Ground state of a quantum graph with one independent loop and seven Dirichlet ends

The wires are AB, BC, CD, DE, DF, DG, FH, GI, GJ, HK, IK, KL, AO, AO, BO, CO, FO, HO, IO of length 1. On each, the Hamiltonian is −d²/dx². At an end marked O, ψ = 0. At the vertices A to L, ψ is continuous and its outgoing slopes add up to zero. Bound the lowest level λ₁.

Bounds are rounded outwards (lower ones down, upper ones up), and the tabulated energies are rounded up. Gaps come from the printed bounds.

The total length is 19, and cutting DE, GJ or KL would isolate a part from O, so rearrangement onto an interval with one free end gives λ₁ ≥ π²/1444 ≥ 0.00683.

The torsion function w solves −w″ = 1. Its vertex values, named after the vertices, obey Σ(own − neighbour's)/ℓ = Σℓ/2, summed over a vertex's wires, of lengths ℓ:

6A − 2B = 3
−2A + 6B − 2C = 3
−2B + 6C − 2D = 3
−C + 4D − E − F − G = 2
−2D + 2E = 1
−2D + 6F − 2H = 3
−2D + 6G − 2I − 2J = 3
−2F + 6H − 2K = 3
−2G + 6I − 2K = 3
−2G + 2J = 1
−2H − 2I + 6K − 2L = 3
−2K + 2L = 1

So (A, B, C, D, E, F, G, H, I, J, K, L) = (485, 768, 1132, 1941, 2170, 1311, 2235, 1305, 1613, 2464, 1917, 2146)/458.

wire | ℓ | w, with x from the first end | maximum | ∫w | ∫w²
AB | 1 | 485/458 + 256x/229 − x²/2 | 1.677 at B | 1.451 | 2.14
BC | 1 | 384/229 + 593x/458 − x²/2 | 2.472 at C | 2.158 | 4.71
CD | 1 | 566/229 + 519x/229 − x²/2 | 4.238 at D | 3.438 | 12.08
DE | 1 | 1941/458 + x − x²/2 | 4.738 at E | 4.571 | 20.92
DF | 1 | 1941/458 − 401x/458 − x²/2 | 4.238 at D | 3.634 | 13.36
DG | 1 | 1941/458 + 523x/458 − x²/2 | 4.880 at G | 4.642 | 21.59
FH | 1 | 1311/458 + 223x/458 − x²/2 | 2.981 at x = 223/458 | 2.939 | 8.64
GI | 1 | 2235/458 − 393x/458 − x²/2 | 4.880 at G | 4.284 | 18.51
GJ | 1 | 2235/458 + x − x²/2 | 5.380 at J | 5.213 | 27.20
HK | 1 | 1305/458 + 841x/458 − x²/2 | 4.186 at K | 3.601 | 13.12
IK | 1 | 1613/458 + 533x/458 − x²/2 | 4.186 at K | 3.937 | 15.54
KL | 1 | 1917/458 + x − x²/2 | 4.686 at L | 4.519 | 20.44
AO | 1 | 485/458 − 128x/229 − x²/2 | 1.059 at A | 0.613 | 0.47
AO | 1 | 485/458 − 128x/229 − x²/2 | 1.059 at A | 0.613 | 0.47
BO | 1 | 384/229 − 539x/458 − x²/2 | 1.677 at B | 0.922 | 1.09
CO | 1 | 566/229 − 903x/458 − x²/2 | 2.472 at C | 1.319 | 2.25
FO | 1 | 1311/458 − 541x/229 − x²/2 | 2.862 at F | 1.515 | 2.98
HO | 1 | 1305/458 − 538x/229 − x²/2 | 2.849 at H | 1.508 | 2.95
IO | 1 | 1613/458 − 692x/229 − x²/2 | 3.522 at I | 1.844 | 4.44

For a positive function, the least value of −w″/w is a lower bound (Barta), so λ₁ ≥ 1/max w ≥ 0.1858. As a trial state, w gives λ₁ ≤ ∫w/∫w² ≈ 52.72/192.9, at most 0.2734.

Grounding one more vertex (ψ = 0 there) gives a lowest level of at most λ₂. The new torsion function peaks at 5.325 for A, 5.153 for B, 4.547 for C, 3.561 for D, 4.194 for E, 4.272 for F, 3.208 for G, 4.532 for H, 3.567 for I, 3.911 for J, 4.046 for K and 4.689 for L. With G grounded it has A = 2765/2906, B = 1968/1453, C = 2342/1453, D = 5757/2906, E = 3605/1453, F = 2661/1453, H = 2925/1453, I = 2038/1453, J = 1/2, K = 7869/2906, L = 4661/1453 and peaks at L, so Barta gives λ₂ ≥ 0.311.

The energy of w is 52.72/192.9 ≈ 0.2733, and its variance is 19/192.9 − 0.2733² ≈ 0.0238. Temple's bound is 0.2733 − 0.0238/(0.311 − 0.2733), which leaves nothing. Each further step solves −v″ = w and replaces w by v. The table gives its energy and variance, and Temple's bound both with λ₂ ≥ 0.311 and with λ₂ ≥ 0.607, which an exact count of levels proves.

step | upper | variance | lower, with 0.311 | with 0.607 | smaller gap/upper | time so far
1 | 0.2734 | 0.0238 | no bound | 0.2020 | 26% | <1 ms
2 | 0.25968 | 0.00062 | 0.2475 | 0.2578 | 0.72% | 2 ms
3 | 0.25898 | 3.6×10⁻⁵ | 0.25828 | 0.25887 | 0.042% | 5 ms
4 | 0.2589336 | 2.42×10⁻⁶ | 0.2588871 | 0.2589266 | 0.0027% | 8 ms